An electron in a disc with a magnetic field: Temple and Lehmann bounds

In effective atomic units, H = ½(−i∇ + A)² acts in the 2D continuum region r < 4, with ψ = 0 at r = 4. The vector potential A_φ = 0.125r describes a uniform field B = 0.25. States go as e^(imφ). Enclose E, the lowest level with m = −3. Levels are counted within that sector.

Bounds, including intermediate ones, are rounded outwards (lower ones down, upper ones up). Gaps and percentages come from the printed numbers.

If E < ρ ≤ E₂, the second level, then (H − E)(H − ρ) ≥ 0. That gives Temple's E ≥ ⟨H⟩ − variance/(ρ − ⟨H⟩) whenever ⟨H⟩ < ρ. Here ½(m/r + A_φ)² = 4.5/r² − 0.375 + 0.0078125r². Since −0.375 + 0.0078125r² ≥ −0.375, and the second level without it is at least 2.977, E₂ ≥ 2.602. Rounding down, take ρ = 2.6.

Put r = 4x and write the radial function as r³ f(x). On 0 < x < 1,
  Hf = [−x f″ − 7f′ − (12x − 4x³)f]/(32x).
The measure is x⁷ dx, and f needs f(1) = 0. The first three basis functions are
  f₁ = 1 − x²,  Hf₁ = 1/8 + ½x² − (1/8)x⁴
  f₂ = x² − x⁴,  Hf₂ = −1/2 + (7/8)x² + ½x⁴ − (1/8)x⁶
  f₃ = x⁴ − x⁶,  Hf₃ = −(5/4)x² + (15/8)x⁴ + ½x⁶ − (1/8)x⁸
i, j | ⟨fᵢ, fⱼ⟩ | ⟨fᵢ, Hfⱼ⟩ | ⟨Hfᵢ, Hfⱼ⟩
1, 1 | 1/120 | 67/6720 | 2659/107520
1, 2 | 1/210 | 31/4480 | 17/630
2, 2 | 1/336 | 229/40320 | 5339/161280
1, 3 | 1/336 | 41/8064 | 1139/40320
2, 3 | 1/504 | 187/40320 | 3107/84480
3, 3 | 1/720 | 361/88704 | 150967/3548160

Alone, f₁ has ⟨H⟩ = 67/56 ≈ 1.20 and variance 1.536. Subtracting 1.536/1.4 ≈ 1.10 gives E ≥ 0.10.
The 2×2 secular equation 1152ε² − 6016ε + 4739 = 0 has roots 0.96668 and 4.2556 (rounded up), so E ≤ 0.96668. Lehmann's vector, which maximizes the Temple bound, is near
  f = 7f₁ − 5f₂ = 7 − 12x² + 5x⁴,
  Hf = 27/8 − (7/8)x² − (27/8)x⁴ + (5/8)x⁶,
with ⟨H⟩ = 5893/6024 ≈ 0.97825 and variance 0.05030. Subtracting 0.05030/1.622 ≈ 0.03101 gives E ≥ 0.9472.
The 3×3 secular equation 8448ε³ − 118944ε² + 350904ε − 234011 = 0 has roots 0.95514, 2.8124 and 10.313 (rounded up), so E ≤ 0.95514. Lehmann's vector is near
  f = 29f₁ − 34f₂ + 11f₃ = 29 − 63x² + 45x⁴ − 11x⁶,
  Hf = 165/8 − 29x² + (39/4)x⁶ − (11/8)x⁸,
with ⟨H⟩ = 7043/7352 ≈ 0.957971 and variance 0.005393. Subtracting 0.005393/1.642 ≈ 0.003284 gives E ≥ 0.95468.

More polynomials close the gap, which is given relative to Δ = E₂ − E ≈ 1.70:
functions | Ritz upper | Temple with Ritz's vector | Lehmann lower | gap/Δ | seconds
1 | 1.2 | 0.1 | 0.1 | 0.65 | 0.001
2 | 0.967 | 0.866 | 0.948 | 0.011 | 0.002
3 | 0.95514 | 0.95012 | 0.95471 | 2.5e-4 | 0.004
4 | 0.954860 | 0.954761 | 0.954849 | 6.5e-6 | 0.004
6 | 0.9548570187 | 0.9548570132 | 0.9548570175 | 7.1e-10 | 0.007

The lower bound that each floor gives, with three functions (the last is min Hψ/ψ for a polynomial with one node):
floor | ρ | Lehmann
potential's minimum | 2.602 | 0.954722
local energy | 2.65 | 0.954805
At ρ = 2.6, raising the lower bound from 0.95471 to 0.9548570175 closes 34% of the 3-function gap.

The sector's lowest level of H + gr² is concave in g, with slope ⟨r²⟩. Local-energy bounds put it above 0.9622146 at g = 0.001, above 0.9474907 at g = −0.001 and below 0.9548571 at g = 0. The two chords give 7.3575 ≤ ⟨r²⟩ ≤ 7.3664.